Consistent marginals for a spin-1 Heisenberg branched chain with four sites and two pendant spins per cell

Each cell n ∈ ℤ has spins aₙ, bₙ, cₙ and dₙ of length 1 (ħ = 1), and

H = Σₙ [aₙ·bₙ + bₙ·cₙ + bₙ·bₙ₊₁ + 1.5 cₙ·dₙ].

Bound the ground-state energy per cell, e, by requiring a cluster's density matrix to look translation invariant.

Gaps and percentages come from the printed, rounded numbers.

On the consecutive sites a₁, b₁, c₁, d₁, a₂, b₂ (written a₁…b₂), sharing each term equally among its copies gives

K = (1/2) (a₁·b₁ + a₂·b₂) + b₁·c₁ + b₁·b₂ + (3/2) c₁·d₁,

whose translates add up to H. The lowest sectors of K begin at −6.55265 for total spin 0 (15 multiplets), −6.371 for 1 (36) and −5.875 for 2 (40). So e ≥ −6.5527 (bounds are verified and rounded outwards). Averaged over translations, the true state has the same reduced density matrix (marginal) on a₁b₁ and a₂b₂, and minimizing ⟨K⟩ under that condition raises the bound to −6.4982. To see what matters, each row below requires one more operator to have the same mean on all its copies in the cluster. Each was picked for its gain and simplicity, from up to 13 tried at that step.

operator | copies' means in the previous optimal density matrix | e ≥ | part of the full gain so far
aₙ·bₙ | −1.38, −1.54 | −6.4982 | 100%

The multipliers of these conditions add terms that cancel between translates. Rounded, they give the certificate

K′ = a₁·b₁ + b₁·c₁ + b₁·b₂ + 1.5 c₁·d₁.

The cluster also holds a₂, which this operator leaves free but the sectors count. The lowest sectors of K′ begin at −6.49814 for total spin 0, −6.49814 for 1 and −6.49814 for 2. So e ≥ −6.4982.

Matrix-product states of bond dimension χ give e ≤ −5.662 (χ = 2), −5.959 (χ = 4), −6.068 (χ = 8), −6.096 (χ = 16) and −6.102 (χ = 32). The best product state found has −4.500, so the correlation energy is about 1.602. The table's three lower bounds impose no condition, equal means for the terms of H, and equal marginals. The gap from the third to −6.102 is given relative to the correlation energy.

best cluster tried of each length | states | no condition | terms of H | marginals | gap | time
b₁…b₂ | 243 | −6.662 | −6.662 | −6.662 | 35% | 0.3 s
a₁…b₂ | 729 | −6.5527 | −6.4982 | −6.4982 | 25% | 0.2 s
d₁…b₃ | 2187 | −6.5527 | −6.4982 | −6.447 | 22% | 0.2 s
a₁…d₂ | 6561 | −6.446 | −6.446 | −6.446 | 21% | 2 s

Hence −6.446 ≤ e ≤ −6.102. The lower bound comes from the marginals on a₁…d₂, by a separate certificate that is not printed. On a₁…d₂, operators outside H add nothing to the digits of −6.446.

uncertified mean | optimum on 6 spins | on 8 | trial state
aₙ·bₙ | −1.419 | −1.442 | −1.483
bₙ·cₙ | −0.921 | −0.846 | −0.912
bₙ·bₙ₊₁ | −1.419 | −1.389 | −0.977
cₙ·dₙ | −1.826 | −1.846 | −1.821

The optimum has entropy 0.57 bits on a₁…b₂ but 2.03 on a₁b₁, a drop that no translation-invariant state can have. On a₁…d₂ the drop is 1.8 bits.

With coefficient g on O = cₙ·dₙ, equal marginals within a₁…d₂ and freshly optimized trial states with χ ≤ 16 give:

g | e ≥ | e ≤ | product state | gap | ⟨O⟩ at the optimum | in the trial state
0.375 | −4.479 | −4.184 | −3.375 | 36% | −1.579 | −1.494
0.75 | −5.101 | −4.780 | −3.750 | 31% | −1.721 | −1.666
1.5 | −6.446 | −6.096 | −4.500 | 22% | −1.846 | −1.819
2.25 | −7.854 | −7.489 | −5.250 | 16% | −1.903 | −1.888
3 | −9.294 | −8.920 | −6.000 | 13% | −1.933 | −1.924